Sums of squares for the gap of a qutrit chain with a matrix-product ground state

On an infinite chain with the states |0⟩, |1⟩, |2⟩, Ω has amplitudes ⋯A(s₁)A(s₂)⋯, where
A(0) = [[1,1], [0,1]]
A(1) = [[1,0], [−1,−1]]
A(2) = [[1,1], [1,−1]]
In H = Σhᵢ, each h projects 2 adjacent sites on the kernel of their density matrix in Ω. Bound the bulk gap Δ.

All bounds are rounded outwards (lower ones down, upper ones up). The percentage width comes from the printed bounds, as does the percentage after “at least”, which is rounded down.

The entries of A(s₁)A(s₂) give the 2-site states that occur in Ω:
(1,1): |00⟩ + 2|02⟩ + |10⟩ + |11⟩ + |12⟩ + |20⟩ + 2|22⟩
(1,2): 2|00⟩ − |01⟩ + |10⟩ + |12⟩ + 2|20⟩ − |21⟩
(2,1): −|01⟩ + |02⟩ − |10⟩ − 2|12⟩ + |20⟩ + 2|21⟩
(2,2): |00⟩ − |01⟩ − |02⟩ − 2|10⟩ + |11⟩ + |21⟩ + 2|22⟩
They span 4 of 9 dimensions. Products of length 2 span all 2×2 matrices and 3 sites have exactly 4 zero-energy states. So on any longer stretch those differ only by their end indices, and Ω is the infinite chain's only one. The range of h is the orthogonal complement, spanned by these vectors:
|11⟩ − |12⟩ − |21⟩
|11⟩ + |12⟩ + |21⟩ − |22⟩
2|00⟩ + |01⟩ + |02⟩ − |10⟩ − |20⟩ − |22⟩
|00⟩ − |02⟩ + 2|10⟩ + |11⟩ − |12⟩ − |20⟩ + |21⟩
3|01⟩ − 2|02⟩ + |10⟩ − |12⟩ + 2|20⟩ + |21⟩ + |22⟩

The transfer map E(X) = ΣA(s)XA(s)ᵀ is [[3,2,2,2], [0,−1,1,0], [0,1,−1,0], [2,0,0,3]] on X₁₁,X₁₂,X₂₁,X₂₂. From (x + 2)x(x − 1)(x − 5) = 0 its top eigenvalue is λ = 5, with left eigenvector L = [[5,2], [2,5]] and right R = diag(1, 1). The next in modulus is −2, so the correlation length is 1.09.

One site has density matrix [[19,−4,7], [−4,11,3], [7,3,20]]/50. A single mode Σₓe^(ikx)(Oₓ − ⟨O⟩)Ω is orthogonal to Ω, so Δ is at most its energy f/S, where f and S are the Fourier sums over all x of ⟨O₀†HOₓ⟩ and of the connected Cₓ = ⟨O₀†Oₓ⟩:
O | ⟨O⟩ | C₀, C₁, C₂ | f | k | S | Δ ≤
|0⟩⟨0| | 19/50 | 589/2500, 19/2500, −9/500 | 0.2672 − 0.05657 cos k | π/3 | 0.2689 | 0.889
|0⟩⟨1| | −2/25 | 267/1250, 21/625, −3/625 | 0.242 + 0.0903 cos k | π | 539/3750 | 1.06
|0⟩⟨2| | 7/50 | 951/2500, 121/2500, 57/2500 | 0.3965 + 0.05226 cos k | 0 | 0.5248 | 0.856
|1⟩⟨0| | −2/25 | 467/1250, 21/625, −3/625 | 0.5073 + 0.1265 cos k | π | 0.3037 | 1.26
|1⟩⟨1| | 11/50 | 429/2500, −21/2500, −1/500 | 0.254 − 0.0338 cos k | π/3 | 0.166 | 1.43
|1⟩⟨2| | 3/50 | 991/2500, −199/2500, 81/2500 | 0.5025 − 0.02005 cos k | π | 827/1250 | 0.790
|2⟩⟨0| | 7/50 | 901/2500, 121/2500, 57/2500 | 0.288 + 0.0773 cos k | π | 593/1875 | 0.667
|2⟩⟨1| | 3/50 | 541/2500, −199/2500, 81/2500 | 0.1802 − 0.05242 cos k | π | 301/625 | 0.484
|2⟩⟨2| | 2/5 | 6/25, 0, 0 | 0.307 − 0.00248 cos k | 0 | 6/25 | 1.27
Optimizing a plane wave of one tensor B that replaces the A's on 1, 2, 3, 4, 5 sites (8, 24, 72, 216, 648 parameters, 2 s) gives Δ ≤ 0.205, 0.1869, 0.1853, 0.1852, 0.1852 at k = π.

Lower bounds. Let εₘ be the least nonzero level of m consecutive terms with open ends. Terms more than 1 apart commute, so their products are ≥ 0, and ‖h‖ ≤ 1. Squaring the block and adding its translates, as Knabe did, then gives Δ ≥ (mεₘ − 1)/(m − 1), which no length below makes positive. More flexibly, a semidefinite program makes Σᵢⱼhᵢhⱼ/(m − |i − j|) − γΣhᵢ/m + Y⊗1 − 1⊗Y ≥ 0 on the block, where Y acts on the excited states of m − 1 terms, within each class of strings that they connect. Over all translates Y cancels and only distant products are missing, so H² ≥ γH and Δ ≥ γ.
m | largest matrix | εₘ ≥ | unknowns in Y | γ | seconds
2 | 27 | 0.1138 | 15 | fails (≈ −0.11) | <0.01
3 | 81 | 0.1297 | 276 | 0.167 | 0.08
4 | 243 | 0.1499 | 3003 | 0.1828 | 9

What mattered at m = 3. Each version of that inequality is limited by a worst block state (uncertified), whose products at distance 0, 1, … add up to about the best γ, in units of its energy. With Y = 0 it has 15, 54, 31% of its energy on successive terms, whereas Y forces equal shares.
version | products by distance | γ
Y = 0 | 1.000, −1.332, 0.088 | none
no products beyond distance 1 | 1.0000, −0.9761 | 0.0238
full | 1.000, −0.893, 0.060 | 0.167

So 0.1828 ≤ Δ ≤ 0.1852, a width of 1.3% of the upper bound. The level ε₄ ≤ 0.1500, with 8, 25, 43, 24% of its energy on successive terms, lies at least 17% below Δ: the ends put it inside the bulk gap. A ring of 9 sites has gap 0.204 (uncertified), but these bounds are for the infinite chain.